Eight s and d bosons between the U(5) and O(6) limits: the lowest L = 8 level

In the interacting boson model of a nucleus, eight bosons occupy one s and five d states. With n_d the number of d bosons, d̃_m = (−1)^m d_(−m) and T_k = [d† × d̃] coupled to rank k,
H = 40 n_d − Q·Q, Q = d†s + s†d̃,
in units of the quadrupole strength. Bound E, the lowest energy with angular momentum L = 8.

After allowing for any numerical error, bounds are rounded outwards (lower ones down, upper ones up), and gaps come from the printed numbers. In the pair matrices, diagonal elements are rounded down, and the others away from zero.

Q is a generator of O(6), and Q·Q = σ(σ + 4) − τ(τ + 3) in the labels of O(6) and O(5). So at L = 8, H = f − σ(σ + 4), with f = 40 n_d + τ(τ + 3), and E is at least the sum of the parts' minima. This L allows τ = 4, 5, 6, 7, 8 with n_d = τ, τ + 2, …, and f is least at n_d = 4, τ = 4. With σ ≤ 8, E ≥ 188 − 96 ≥ 92.00. The two parts both conserve τ, and together are tridiagonal in n_d, since σ(σ + 4) = 8·12 − P†P with P = d̃·d̃ − s². At τ = 4 the diagonal is (104, 200, 312) and the off-diagonal −(√312, √120), with no eigenvalue below 100.83. Next, τ = 5 has none below 148.29, τ = 6 none below 199.39 and τ = 7 none below 254.00, nor does the remaining τ. So E ≥ 100.83, which is sharp up to rounding, as these matrices are all of H.

H is also a sum over 28 pairs, once one-body terms are shared among 7 partners. On the pair states (s², d²) of spin 0, (sd, d²) of spin 2 and d² of spin 4, the pair Hamiltonian, rounded so that its lowest eigenvalues can only fall, is [−1.4286, −4.4722; −4.4722, 11.1428], [2.8571, 0; 0, 11.1428] and 11.1428, with lowest eigenvalues ≥ −2.8573, 2.8571 and 11.1428. So E ≥ 28·(−2.8573) ≥ −80.01. Fixing ⟨L·L⟩ = 72 gives 38.14.

Squares of one-body operators can't be negative, so they can be subtracted from H first, as can any multiple of L·L − 72, which vanishes in this sector. The best choice, rounded, is O₁†·O₁ + 1.28 (L·L − 72), with O₁ = −0.4 d†s + 1.3 s†d̃. The pair matrices become [1.6342, −2.1467; −2.1467, 27.1171], [2.8457, 0; 0, 19.4371] and 1.5171, with lowest eigenvalues ≥ 1.4546, 2.8457 and 1.5171. So E ≥ 28·1.4546 ≥ 40.72. Unrounded, the bound is 41.26. Reoptimized, it falls to 38.14 without the squares of rank 2, while any other one kind can be left out to these digits.

The lowest L = 8 states of the three symmetry limits, and diagonalization (32 states), give upper bounds. The relaxations' moments are uncertified.
source | bound on E | ⟨n_d⟩ | ⟨n_d²⟩ | ⟨Q·Q⟩
U(5) vibrator | ≤ 104.01 | 4.00 | 16.00 | 56.00
O(6) γ-soft rotor | ≤ 118.67 | 4.67 | 22.75 | 68.00
SU(3) rotor | ≤ 175.25 | 5.78 | 34.60 | 55.86
diagonalization | ≤ 100.84 | 4.06 | 16.63 | 61.67
with squares (30 ms) | ≥ 41.26 | 2.21 | 17.68 | 47.16
pairs and L·L (20 ms) | ≥ 38.14 | 2.42 | 19.39 | 58.81
So 100.83 ≤ E ≤ 100.84, with the lower bound from the tridiagonal matrices. Relative to the quadrupole energy 61.67, the gaps are 14% for the separate Casimirs, 102% for pairs with ⟨L·L⟩ fixed and 97% with squares. Those last two fix only the mean of L·L, and mixing 9/34 of the true L = 16 level into the L = 0 one meets that at the energy (9/34)·312.00 + (25/34)·(−48.38) ≈ 47.01, which no positivity condition could exclude.

Two lower bounds and the upper bound, for even L up to 8:
L | tridiagonal | with squares | E ≤
0 | −48.39 | −48.46 | −48.38
2 | −17.80 | −41.14 | −17.79
4 | 17.53 | −23.77 | 17.54
6 | 57.17 | 3.52 | 57.18
8 | 100.83 | 41.26 | 100.84
E(2) − E(0) lies between 30.58 and 30.60, and the ratio [E(4) − E(0)]/[E(2) − E(0)] between 2.15 and 2.16, which excludes a harmonic vibrator's 2 and a rigid rotor's 10/3.